Certified bond orders and spin densities of a seven-site piece of the square lattice in the Hubbard model

The sites, with one orbital each, lie on a square grid:

 1   2
 3   4   5
     6   7

The eight nearest-neighbour bonds are 1–2, 3–4–5, 6–7, 1–3, 2–4, 4–6 and 5–7. The Hamiltonian is H = −t Σ hᵢⱼ + U Σ nᵢ↑nᵢ↓, where hᵢⱼ = Σσ (c†ᵢσ cⱼσ + h.c.) hops along a bond. Here t = 1 and U = 2, so energies are in units of t.

Consider the lowest state of this finite lattice model with six electrons and total spin S = Sᶻ = 1, or the equal mixture if there are several. We bound its expectation values of 10 local operators X, such as h₁₂, Sᶻ₂, n₁↑n₁↓ and S₁·S₂. A bond's order is ⟨hᵢⱼ⟩/2.

Bounds are rounded outwards (lower ones down, upper ones up). Ratios and percentages come from the printed numbers.

The one-electron levels are ±2.449, ±1.414 and 0 (three times), so six free electrons leave an open shell, with two in the three orbitals at 0. A Lanczos vector of spin 1 over 735 determinants shows that the lowest triplet has ⟨H⟩ ≤ −5.9567, against −5.6855 for the best determinant found, a correlation energy of 0.2712. So that triplet's ⟨X⟩ lies between the least and greatest values over all moments that obey its ceiling on ⟨H⟩, make ⟨A†B⟩ a positive semidefinite matrix, and have ⟨A†Z⟩ = 0 for Z = Σnᵢ − 6 and the total Sᶻ − 1 and S⁺. They are also invariant under the eight permutations of the sites that preserve H. A and B run over 1, cᵢσ, nᵢ, nᵢ↑nᵢ↓, cᵢ↑cᵢ↓ and the spins Sᵢ and the families below, together with adjoints, spin-rotated images and i ↔ j.

level | added | moments | ⟨H⟩ ≥ | room under the ceiling | room/correlation energy | seconds for all X
1 | nᵢ↓cᵢ↑ on the 7 sites | 127 | −6.3879 | 0.4312 | 159% | 1.7
2 | Sᶻᵢcⱼ↑ + S⁻ᵢcⱼ↓ on the 8 bonds; Sᶻᵢcₖ↑ + S⁻ᵢcₖ↓ on the 8 pairs i, k two bonds apart | 407 | −6.0311 | 0.0744 | 27% | 8.8
3 | c†ᵢσ cⱼσ′ and cᵢσ cⱼσ′ on the 8 bonds; nᵢcⱼ↑ on the 8 bonds; c†ⱼ↓cᵢ↑cᵢ↓ on the 8 bonds; the spin-½ parts of c†cc, one factor per site, on the 12 connected triples | 1718 | −5.9611 | 0.0044 | 1.6% | 400
4 | stationarity conditions, ⟨[H, A†B]⟩ = 0, true of any eigenstate, for A and B of the form cᵢ↑ or nᵢ↓cᵢ↑ | 1718 | −5.9605 | 0.0038 | 1.4% | 340

Each end of each interval on ⟨X⟩ has its own verified certificate.

X | level 1 | level 2 | level 3 | level 4 | symmetry-averaged trial state
h₁₂ | [0.71, 1.24] | [0.90, 1.14] | [1.0188, 1.0720] | [1.0416, 1.0544] | 1.0494
h₂₄ | [0.48, 0.97] | [0.688, 0.886] | [0.7672, 0.8132] | [0.7855, 0.7937] | 0.7895
h₁₂ − h₂₄ | [−0.24, 0.72] | [0.03, 0.44] | [0.2096, 0.3008] | [0.2486, 0.2683] | 0.2599
Sᶻ₁ | [−0.19, 0.35] | [−0.11, 0.20] | [−0.0588, −0.0190] | [−0.0471, −0.0308] | −0.0441
Sᶻ₂ | [0.03, 0.34] | [0.122, 0.310] | [0.2655, 0.2863] | [0.2705, 0.2805] | 0.2796
Sᶻ₄ | [−0.26, 0.37] | [−0.12, 0.20] | [−0.0485, −0.0064] | [−0.0327, −0.0179] | −0.0302
n₁↑n₁↓ | [0.00, 0.23] | [0.033, 0.144] | [0.0660, 0.0894] | [0.0760, 0.0809] | 0.0780
n₂↑n₂↓ | [0.007, 0.167] | [0.055, 0.141] | [0.1032, 0.1218] | [0.1109, 0.1144] | 0.1137
S₁·S₂ | [−0.48, 0.49] | [−0.260, −0.075] | [−0.1940, −0.1642] | [−0.1853, −0.1726] | −0.1799
S₂·S₄ | [−0.46, 0.19] | [−0.171, −0.023] | [−0.1009, −0.0728] | [−0.0896, −0.0822] | −0.0856

Level 2 proves that ⟨h₁₂⟩ > ⟨h₂₄⟩. Level 3 proves that the spin density on site 1 is negative. Subtracting level 4's intervals of h₁₂ and h₂₄ would give [0.2479, 0.2689], 1.07 times as wide as bounding the difference itself. Stationarity narrows the intervals by 52% for Sᶻ₂ up to 82% for h₂₄.

A worse trial state raises the ceiling. At level 3 the interval for h₂₄ then grows like this:

ceiling raised by | room | interval | width/√room
0 | 0.0044 | [0.7672, 0.8132] | 0.69
0.004 | 0.0084 | [0.7581, 0.8215] | 0.69
0.01 | 0.0144 | [0.7478, 0.8307] | 0.69
0.07 | 0.0744 | [0.6896, 0.8773] | 0.69

From the first row to the third, the width goes as the room to the power 0.50, near the ½ expected if the least energy at fixed ⟨X⟩ is quadratic in ⟨X⟩.